Raising a lower bound with batches of operators: 5 electrons in 5 orbitals of the radical [B]=CN=N

The radical CH₂BN₂ (SMILES [B]=CN=N, with its heavy atoms numbered from the left). It lies in the xy plane. Bond lengths in Å: B–C 1.42. We keep 5 electrons in 5 localized ROHF/6-31G* orbitals of the doublet, and freeze the other 22. Filled in the mean field: 1 = sp(N3), 2 = πz(B–C). Half filled: 3 = sp(B). Empty: 4 = p(B), 5 = πz*(B–C).

Let a_p and b_p remove an up and a down electron from orbital p, and E_pq = a_p†a_q + b_p†b_q. Then H = Σ h_pq E_pq + ½ Σ (pq|rs) (E_pq E_rs − δ_qr E_ps) is defined by these rounded integrals, with h_pq = h_qp and (pq|rs) = (qp|rs) = (rs|pq). Any others are set to zero. That can drop small repulsion integrals, apart from their mean field, which we add to h. With that and the rounding, this H is only a model of the active space. Energies are in millihartree.
h11 = −2030, h22 = −1683, h33 = −1447, h44 = −1343, h55 = −1339, h13 = 12, h14 = 2, h25 = 102, h34 = 6
(11|11) = 754, (11|22) = 279, (11|33) = 175, (11|44) = 188, (11|55) = 236, (22|22) = 430, (22|33) = 314, (22|44) = 340, (22|55) = 405, (33|33) = 541, (33|44) = 449, (33|55) = 391, (44|44) = 490, (44|55) = 391, (55|55) = 431
(12|12) = 4, (13|13) = 8, (14|14) = 2, (23|23) = 13, (24|24) = 9, (25|25) = 108, (34|34) = 55, (35|35) = 42, (45|45) = 17
(11|13) = −53, (11|14) = −11, (11|25) = −60, (11|34) = −2, (22|13) = 6, (22|14) = 2, (22|25) = −53, (33|13) = 32, (33|14) = 5, (33|25) = 80, (44|13) = 24, (44|14) = 7, (44|25) = 65, (44|34) = 2, (55|13) = 16, (55|14) = 3
(12|23) = 2, (12|35) = 3, (13|14) = 2, (13|25) = 11, (14|25) = 2, (14|34) = 7, (15|23) = 2, (15|35) = 6, (23|35) = 20, (24|45) = 11

E₀ is the lowest energy of this finite-basis H for 5 electrons with total spin 1/2. ⟨H⟩ is linear in the moments γ_pq = ⟨E_pq⟩ and Γ(pq|rs) = ⟨E_pq E_rs⟩ − δ_qr γ_ps, the spin-free one- and two-electron reduced density matrices (RDMs). As H is real, we can take the state to be real, with γ_pq = γ_qp and Γ(pq|rs) = Γ(rs|pq) = Γ(qp|sr). Minimizing ⟨H⟩ over all values of the moments that meet a chosen set of necessary conditions is a semidefinite program, and gives a lower bound (the variational 2-RDM method, or bootstrap).

Our operators are the excitations E_pq, the triplet excitations M_pq = √6 b_p†a_q, the singlet pairs S_pq = b_q a_p + b_p a_q, the triplet pairs T_pq = √6 a_q a_p, the hole pairs S† and T†, and c_p = √2 a_p and c†. The square roots only clear fractions. Averaging a state over all directions of its spin leaves γ and Γ unchanged, so we always do so, for trial states too. Then γ and Γ determine the averages of our operators' products, through ⟨a_p†a_q⟩ = γ_pq/2, ⟨a_p†b_r†b_s a_q⟩ = [2Γ(pq|rs) + Γ(ps|rq)]/6 and ⟨a_p†a_r†a_s a_q⟩ = [Γ(pq|rs) − Γ(ps|rq)]/6, and the same with a and b exchanged.

The N-representability conditions that we impose are:
- Sum rules, two for the number of electrons and one for the total spin: Σ γ_pp = 5, Σ_r Γ(pq|rr) = 4γ_pq and Σ Γ(pq|qp) = −4.
- The square O†O has ⟨O†O⟩ ≥ 0 for every real combination O of the operators in a chosen basis, so that their moment matrix ⟨A†B⟩ is positive semidefinite. It has a block for each type of operator, and the constant 1 counts as type E. Complete blocks give the P (S, T), Q (S†, T†) and G (E, M) conditions.

For a cubic operator O, the three-body terms cancel in the anticommutator {O†, O} = O†O + OO†, which we take as its square. So ⟨{O†, O}⟩ ≥ 0 is one more condition on the same moments (Erdahl). Cubic operators in the basis get blocks of their own, with entries ⟨{A†, B}⟩. The blocks Ec and Ma hold the products E_pq c_r (spin 1/2) and M_pq a_r (spin 3/2), and if complete they give the T2 condition. Sc and Ta hold S_pq c_r (spin 1/2) and T_pq a_r (spin 3/2), and give T1. Not all are independent, as S_pq c_r + S_qr c_p + S_rp c_q = 0.

This H is small enough to diagonalize, so we do that first. To make a trial state, we take the main kets of the exact lowest state, and optimize and round their amplitudes. This trial state, which we don't normalize, gives an upper bound. In its kets, pq creates the singlet pair a_p†b_q† + a_q†b_p†, pp creates a_p†b_p†, and a lone p creates a_p†.
ψ = 500|11 22 3⟩ − 84|11 55 3⟩ − 45|11 23 5⟩ − 9|11 25 3⟩ − 5|11 44 3⟩ + 5|22 44 1⟩ + 4|25 33 1⟩ + 3|22 55 1⟩ − 2|12 33 5⟩ − 2|33 55 1⟩
Its energy is U ≈ −5645.411, and its correlation energy, counted from its first ket, is 21. The orbitals hold 2.00, 1.93, 1.00, 0.00 and 0.07 electrons. By the gap we mean U minus the lower bound, and by a gain or loss a rise or fall of the lower bound. We also use E₀ to judge our progress and decide when to stop.

We start with every linear and quadratic operator in the basis. The bound is then −5647.238.

For a large molecule, one solve for each operator is too slow, so here we add batches of up to 5. A candidate is an operator or small group that would give its block a negative eigenvalue at the minimizer, and its square is that of the lowest eigenvector. In each round we shortlist up to 80 candidates, by cheap estimates that use ψ. Choices are made before rounding, and ties or very near ties are broken arbitrarily. Gains, losses and computed bounds follow from the rounded gaps, so a very small gain or loss shows as zero. Moments, matrix entries, weights and other diagnostics are each rounded from unrounded values, so they can disagree in the last digits, or show as zero when small. Numbers are computed in floating point unless they are called proved. Proved bounds are rounded outwards, and the windows between them come from the printed numbers, as do percentages. By the minimizer we mean the optimal moments, taken near their analytic centre if they aren't unique.

If a square averages to −v at the minimizer, forcing it up to zero should raise the bound by about kv²/2, where k is its stiffness. A new operator often gains more than that, since it allows other squares too. One extra solve gives the stiffness of every square: 1/k = gᵀ(∇²Φ)⁻¹g, where g is the gradient of that average with respect to the independent moments, and Φ = −μ Σ log det is the interior-point solver's barrier, summed over the blocks and scalar inequalities, at the central path's point with μ = gap/200.

Candidates can overlap, if they push the minimizer the same way. With C_ij = g_iᵀ(∇²Φ)⁻¹g_j, the overlap of two is C_ij/√(C_ii C_jj), and a batch's joint estimate is the maximum of w·v − wᵀCw/2 over weights w ≥ 0. We fill batches in several ways: by violation per operator, by estimate per operator, by whatever adds most to the joint estimate per operator, and by estimate within each of the two most promising blocks, if that gives a full batch that is new. To offset the factors √6, we divide the violations in blocks Ma and Ta by 1.5 before comparing them. We then solve again for each batch and keep the best. The gains of single candidates and pairs are shown only for comparison, and the pairs are mostly those with the lowest and highest overlaps.

The dual solution is a certificate: it writes ⟨H⟩ as the bound plus nonnegative terms, such as weighted squares. A term's slack is its value in ψ, so the slacks add up to the gap and show where the bound, or ψ, falls short. In a tight certificate, an operator's square can therefore have a large weight only if the operator nearly annihilates ψ. A certificate's split into squares isn't unique, so squares that we quote in different places can come from different splits.

Round 1. The gap is 1.827.
Slack in each block or other part of the certificate, leaving out any that rounds to zero: E 0.32, M 0.87, S 0.50, S† 0.10, T 0.01, T† 0.03.
Terms with most slack, taking at most one from each block: the square of M25 + 0.34 M55 − 0.19 M13 − 0.18 M52 + … with weight 58 has 0.68; the square of S35 + 0.17 S23 + … with weight 16 has 0.37; the square of E12 − 0.86 E15 + 0.6 E35 + 0.11 E32 + … with weight 45 has 0.25.
The candidates in any of the batches:
add | lowest eigenvector of the enlarged matrix | eigenvalue −v | eigenvector's square in ψ | k | kv²/2 | gain
E23c3 | E23c3 | −0.0017 | 0.00051 | 6800 | 0.010 | 0.012
E23c5, E52c3, E53c5, E55c3 | 0.9 E53c5 + 0.3 E55c3 + 0.1 E23c5 + 0.07 E52c3 | −0.042 | 0.0062 | 3100 | 2.7 | 0.790
S22c3, S23c5, S35c2, S55c3 | 0.7 S35c2 − 0.7 S23c5 − 0.1 S22c3 + 0.1 S55c3 | −0.079 | 0.0031 | 430 | 1.3 | 1.299
S22c5 | S22c5 | −0.019 | 0.0010 | 1100 | 0.20 | 0.186
S33c5 | S33c5 | −0.014 | 0.0017 | 710 | 0.070 | 0.121
Some pairs of them:
one | other | overlap | gain from both
E23c3 | S33c5 | 0.80 | 0.121
E23c5, E52c3, E53c5, E55c3 | S33c5 | −0.25 | 0.827
S22c5 | S33c5 | 0.44 | 0.206
The batches:
filled by | candidates | sum of estimates | joint estimate | gain
most violated | S22c3, S23c5, S35c2, S55c3; S22c5 | 1.50 | 1.4 | 1.318
highest estimates | E23c5, E52c3, E53c5, E55c3; S22c5 | 2.90 | 3.2 | 0.889
best joint estimate | E23c5, E52c3, E53c5, E55c3; S33c5 | 2.770 | 3.3 | 0.827
block Ec only | E23c5, E52c3, E53c5, E55c3; E23c3 | 2.710 | 2.9 | 0.791
We keep S22c3, S22c5, S23c5, S35c2 and S55c3. The new certificate has S55c3 in the square of S35c2 − 0.57 S23c5 + 0.09 S55c3 − 0.09 S22c3, with weight 21, and its cross terms with S55c3 supply 12 of the coefficient 40 of Γ(23|35) in ⟨H⟩.

Round 2. The gap is 0.509.
Terms with most slack: the square of M25 − 0.16 M52 + 0.12 M13 − 0.1 M55 + … with weight 50 has 0.14; the square of S44 + 0.43 S33 − 0.33 S25 + 0.26 S55 + … with weight 30 has 0.05; the square of E12 + 0.19 E35 − 0.08 E23 + 0.03 E32 + … with weight 126 has 0.05.
The candidates in any of the batches:
add | eigenvector | −v | in ψ | k | kv²/2 | gain
E13c3 | E13c3 | −0.00029 | 0.00036 | 140000 | 0.006 | 0.008
E23c3 | E23c3 | −0.0032 | 0.00051 | 14000 | 0.072 | 0.055
M22a3, M23a5, M52a3, M53a5 | 0.9 M53a5 − 0.3 M22a3 − 0.07 M23a5 + 0.07 M52a3 | −0.0089 | 0.00031 | 3100 | 0.12 | 0.216
M32a5 | M32a5 | −0.0027 | 0.00054 | 13000 | 0.047 | 0.038
S13c5 | S22c5 − 0.1 S13c5 | −0.0013 | 0.0012 | 17000 | 0.014 | 0.012
S33c1 | 0.8 S35c2 + 0.5 S33c1 − 0.4 S23c5 − 0.07 S22c3 + … | −0.0021 | 0.00065 | 2100 | 0.005 | 0.008
S33c4 | S33c4 − 0.04 S35c2 + 0.03 S23c5 + … | −0.0070 | 0.00028 | 3200 | 0.078 | 0.109
S33c5 | S33c5 − 0.04 S22c5 | −0.0089 | 0.0018 | 830 | 0.033 | 0.025
S44c5 | S22c5 + 0.03 S44c5 | −0.0049 | 0.0021 | 6800 | 0.082 | 0.070
S55c2 | S22c5 + 0.3 S55c2 | −0.0013 | 0.0010 | 18000 | 0.015 | 0.014
Some pairs of them:
one | other | overlap | gain from both
E13c3 | M32a5 | −0.46 | 0.057
E23c3 | S33c5 | 0.92 | 0.055
S33c1 | S55c2 | −0.03 | 0.020
S33c4 | S44c5 | 0.59 | 0.133
The batches:
filled by | candidates | sum of estimates | joint estimate | gain
most violated | S33c5; S33c4; S44c5; E23c3; S33c1 | 0.270 | 0.14 | 0.170
highest estimates | S44c5; S33c4; E23c3; M32a5; S33c5 | 0.312 | 0.20 | 0.186
best joint estimate | S44c5; E23c3; M32a5; E13c3; S33c5 | 0.240 | 0.21 | 0.144
block Sc only | S44c5; S33c4; S33c5; S13c5; S55c2 | 0.222 | 0.14 | 0.180
block Ma only | M32a5; M22a3, M23a5, M52a3, M53a5 | 0.167 | 0.14 | 0.218
We keep M22a3, M23a5, M32a5, M52a3 and M53a5.

Round 3. The gap is 0.291.
Slack by part: E 0.077, M 0.078, S 0.047, S† 0.045, T 0.006, T† 0.010, Ma 0.007, Sc 0.021.
The candidates in any of the batches:
add | eigenvector | −v | in ψ | k | kv²/2 | gain
E13c3 | E13c3 | −0.00029 | 0.00036 | 210000 | 0.009 | 0.009
E13c3, E52c3 | E13c3 + 0.014 E52c3 | −0.00068 | 0.00022 | 190000 | 0.044 | 0.030
E23c3 | E23c3 | −0.0011 | 0.00051 | 31000 | 0.019 | 0.019
M42a4 | M42a4 | −0.00093 | 0 | 9800 | 0.004 | 0.005
M43a4 | 0.8 M53a5 − 0.5 M22a3 + 0.3 M43a4 − 0.2 M32a5 + … | −0.000029 | 0.00011 | 87000 | <0.001 | 0.000
S12c5 | S35c2 − 0.2 S23c5 − 0.2 S12c5 + 0.06 S55c3 + … | −0.00042 | 0.00071 | 44000 | 0.004 | 0.010
S22c1 | S35c2 − 0.1 S23c5 + 0.05 S55c3 − 0.006 S22c1 + … | −0.00025 | 0.00031 | 420000 | 0.013 | 0.010
S33c1 | 0.9 S35c2 + 0.4 S33c1 − 0.2 S23c5 − 0.06 S22c3 + … | −0.0011 | 0.00054 | 2200 | 0.001 | 0.003
S33c4 | S33c4 + 0.04 S35c2 − 0.03 S23c5 + … | −0.0065 | 0.00028 | 3200 | 0.068 | 0.102
S33c5 | S33c5 − 0.1 S22c5 | −0.0015 | 0.0018 | 2400 | 0.003 | 0.004
S44c5 | S22c5 + 0.023 S44c5 | −0.0041 | 0.0016 | 9200 | 0.077 | 0.058
S55c1 | S35c2 − 0.1 S23c5 + 0.05 S55c3 + 0.03 S55c1 + … | −0.00026 | 0.00032 | 430000 | 0.015 | 0.011
Some pairs of them:
one | other | overlap | gain from both
E23c3 | S33c5 | 0.84 | 0.019
M42a4 | S33c5 | −0.16 | 0.008
S22c1 | S55c1 | 0.96 | 0.011
S33c4 | S55c1 | 0.10 | 0.106
The batches:
filled by | candidates | sum of estimates | joint estimate | gain
most violated | S33c4; S44c5; S33c5; E23c3; S33c1 | 0.168 | 0.086 | 0.104
highest estimates | S44c5; S33c4; E13c3, E52c3; E23c3 | 0.208 | 0.11 | 0.102
best joint estimate | S44c5; E13c3; S55c1; M43a4; M42a4 | 0.105 | 0.10 | 0.076
block Sc only | S44c5; S33c4; S55c1; S22c1; S12c5 | 0.177 | 0.094 | 0.116
We keep S12c5, S22c1, S33c4, S44c5 and S55c1.

Round 4. The gap is 0.175.
Slack by part: E 0.042, M 0.041, S 0.037, S† 0.021, T 0.007, T† 0.001, Ma 0.004, Sc 0.022.
Terms with most slack: the square of E25 − 0.61 E11 − 0.47 E22 + 2.1 + … with weight 173 has 0.024; the square of S44 + 0.33 S33 + 0.18 S55 + 0.15 S25 + … with weight 49 has 0.022; the square of M12 − 0.62 M15 + 0.07 M23 + 0.07 M35 + … with weight 32 has 0.018.
The candidates in any of the batches:
add | eigenvector | −v | in ψ | k | kv²/2 | gain
M42a4 | M42a4 | −0.00030 | 0 | 15000 | 0.001 | 0.001
S13c5, S55c2 | S22c5 + 0.3 S55c2 − 0.08 S13c5 + … | −0.00065 | 0.00060 | 24000 | 0.005 | 0.004
S15c2 | 0.5 S35c2 − 0.5 S15c2 − 0.5 S12c5 − 0.5 S23c5 + … | −0.0012 | 0.00030 | 15000 | 0.011 | 0.017
S25c1 | 0.6 S25c1 + 0.6 S35c2 − 0.5 S23c5 − 0.1 S55c1 + … | −0.0017 | 0.00045 | 7800 | 0.011 | 0.017
S33c1 | 0.7 S35c2 + 0.5 S33c1 − 0.4 S23c5 + 0.1 S55c1 + … | −0.00079 | 0.00067 | 2000 | 0.001 | 0.001
S33c2 | 0.9 S22c5 − 0.4 S33c2 + … | −0.00045 | 0.00044 | 19000 | 0.002 | 0.002
S44c1 | 0.6 S35c2 + 0.6 S55c1 − 0.5 S44c1 − 0.1 S33c4 + … | −0.00047 | 0.00035 | 120000 | 0.013 | 0.013
S55c2 | 0.9 S22c5 + 0.3 S55c2 + … | −0.00025 | 0.00079 | 21000 | 0.001 | 0.000
Some pairs of them:
one | other | overlap | gain from both
M42a4 | S25c1 | −0.15 | 0.019
M42a4 | S55c2 | −0.17 | 0.002
S15c2 | S25c1 | 0.99 | 0.017
S33c2 | S55c2 | 0.49 | 0.003
The batches:
filled by | candidates | sum of estimates | joint estimate | gain
most violated | S25c1; S15c2; S33c1; S44c1; S33c2 | 0.038 | 0.029 | 0.036
highest estimates | S44c1; S15c2; S25c1; S13c5, S55c2 | 0.040 | 0.031 | 0.039
best joint estimate | S44c1; S15c2; S33c2; M42a4; S55c2 | 0.028 | 0.032 | 0.040
We keep M42a4, S15c2, S33c2, S44c1 and S55c2.

Round 5. The gap is 0.135.
The candidates in any of the batches:
add | eigenvector | −v | in ψ | k | kv²/2 | gain
M44a5 | 0.9 M44a5 + 0.5 M42a4 | −0.00074 | 0 | 25000 | 0.007 | 0.009
S13c2, S13c5, S33c5 | 0.9 S33c5 − 0.3 S33c2 − 0.1 S22c5 + 0.1 S13c5 + … | −0.0016 | 0.00082 | 6700 | 0.009 | 0.019
S13c2, S33c5 | 0.9 S33c5 + 0.3 S22c5 + 0.2 S55c2 − 0.1 S33c2 + … | −0.0012 | 0.0010 | 7000 | 0.005 | 0.008
S13c5 | 0.9 S22c5 + 0.3 S33c2 + 0.2 S55c2 − 0.1 S13c5 + … | −0.00041 | 0.00041 | 25000 | 0.002 | 0.005
S33c1 | 0.8 S33c1 + 0.5 S35c2 − 0.3 S23c5 − 0.1 S12c5 + … | −0.0012 | 0.00092 | 1300 | 0.001 | 0.002
S44c2 | 0.8 S22c5 + 0.6 S55c2 − 0.1 S33c2 − 0.05 S44c2 + … | −0.00034 | 0.00041 | 60000 | 0.003 | 0.004
S44c3 | 0.8 S35c2 + 0.4 S55c1 − 0.3 S44c1 − 0.003 S44c3 + … | −0.000032 | 0.00024 | 2100000 | 0.001 | 0.002
T12a4, T14a5, T23a4, T34a5 | 0.8 T12a4 − 0.5 T14a5 + 0.08 T23a4 − 0.012 T34a5 | −0.00063 | 0.00026 | 90000 | 0.018 | 0.012
Some pairs of them:
one | other | overlap | gain from both
S13c2, S13c5, S33c5 | S44c2 | −0.42 | 0.029
S13c2, S13c5, S33c5 | T12a4, T14a5, T23a4, T34a5 | 0.45 | 0.029
S13c2, S33c5 | T12a4, T14a5, T23a4, T34a5 | 0.39 | 0.016
The batches:
filled by | candidates | sum of estimates | joint estimate | gain
most violated | S33c1; S13c2, S33c5; M44a5; S13c5 | 0.015 | 0.012 | 0.024
highest estimates | M44a5; T12a4, T14a5, T23a4, T34a5 | 0.025 | 0.025 | 0.022
best joint estimate | M44a5; S44c2; S13c2, S13c5, S33c5 | 0.019 | 0.023 | 0.032
block Sc only | S44c2; S13c2, S13c5, S33c5; S44c3 | 0.013 | 0.020 | 0.030
We keep M44a5, S13c2, S13c5, S33c5 and S44c2.

With 25 operators added, the bound is −5645.514 and the gap is 0.103. We stop here, because little is left to gain in this way.

To judge what completing one block would gain, we can add up kv²/2 over the negative eigenvectors that it would have at the last minimizer:
block | lowest eigenvalue | Σ kv²/2 | gain
Ec | −0.0019 | 0.031 | 0.052
Ma | −0.00040 | 0.002 | 0.011
Sc | −0.0022 | 0.007 | 0.027
Ta | −0.00044 | 0.013 | 0.013
Completing every cubic block would leave a gap of 0.047.

Call an orbital full if it holds over 1.5 electrons in ψ, empty if under 0.5, and otherwise half-full. This is what the bound loses when a whole class of operators is taken out of the basis, leaving aside the constant and any linear operators:
block | takes electrons from | puts them into | operators | loss
Ma | full, half-full | full | 1 | 0.046
Ma | empty, half-full | full | 1 | 0.103
Ma | empty, full | half-full | 1 | 0.001
Ma | empty, full | empty | 1 | 0.006
Ma | empty, empty | empty | 1 | 0.003
Ma | full, half-full | empty | 1 | 0.104
Ma | empty, half-full | empty | 1 | 0.098
Sc | empty, full, full | – | 3 | 0.059
Sc | full, full, half-full | – | 2 | 0.259
Sc | empty, full, half-full | – | 3 | 0.683
Sc | full, full, full | – | 1 | 0.012
Sc | full, half-full, half-full | – | 1 | 0.003
Sc | empty, half-full, half-full | – | 2 | 0.009
Sc | empty, empty, full | – | 4 | 0.048
Sc | empty, empty, empty | – | 1 | 0.019
Sc | empty, empty, half-full | – | 1 | 0.345

The sum-of-squares certificate for the conditions that we chose, rounded to rational numbers and verified in exact arithmetic, proves E₀ ≥ −5645.515. These are some of its main squares:
weight | operator | slack
170 | E25 − 0.57 E11 − 0.39 E22 + 1.87 + … | 0.018
30 | S55 + 0.85 S44 + 0.43 S33 + 0.35 S25 + … | 0.005
38 | M53a5 − 0.72 M22a3 − 0.09 M32a5 − 0.07 M23a5 + … | 0.006
35 | S35c2 + 0.54 S55c1 − 0.4 S12c5 − 0.36 S44c1 + … | 0.010
31 | S22c5 + 0.52 S55c2 − 0.08 S33c2 − 0.06 S13c5 + … | 0.005
8.7 | S55c1 + 0.41 S23c5 + 0.39 S15c2 − 0.35 S44c1 + … | 0.006
Since S22c5 takes an electron from the nearly empty πz*(B–C), and its adjoint puts an electron into the nearly full πz(B–C), both nearly annihilate ψ, and its square averages to only 0.0010 there.
Since S23c5 takes an electron from the nearly empty πz*(B–C), and its adjoint puts an electron into the nearly full πz(B–C), both nearly annihilate ψ, and its square averages to only 0.051 there.

With the trial state, we have proved −5645.515 ≤ E₀ ≤ −5645.410, a window of 0.105, or 0.50% of ψ's correlation energy. Our earlier diagonalization gave E₀ ≈ −5645.440, so the lower bound is off by 0.075 and the upper by 0.030.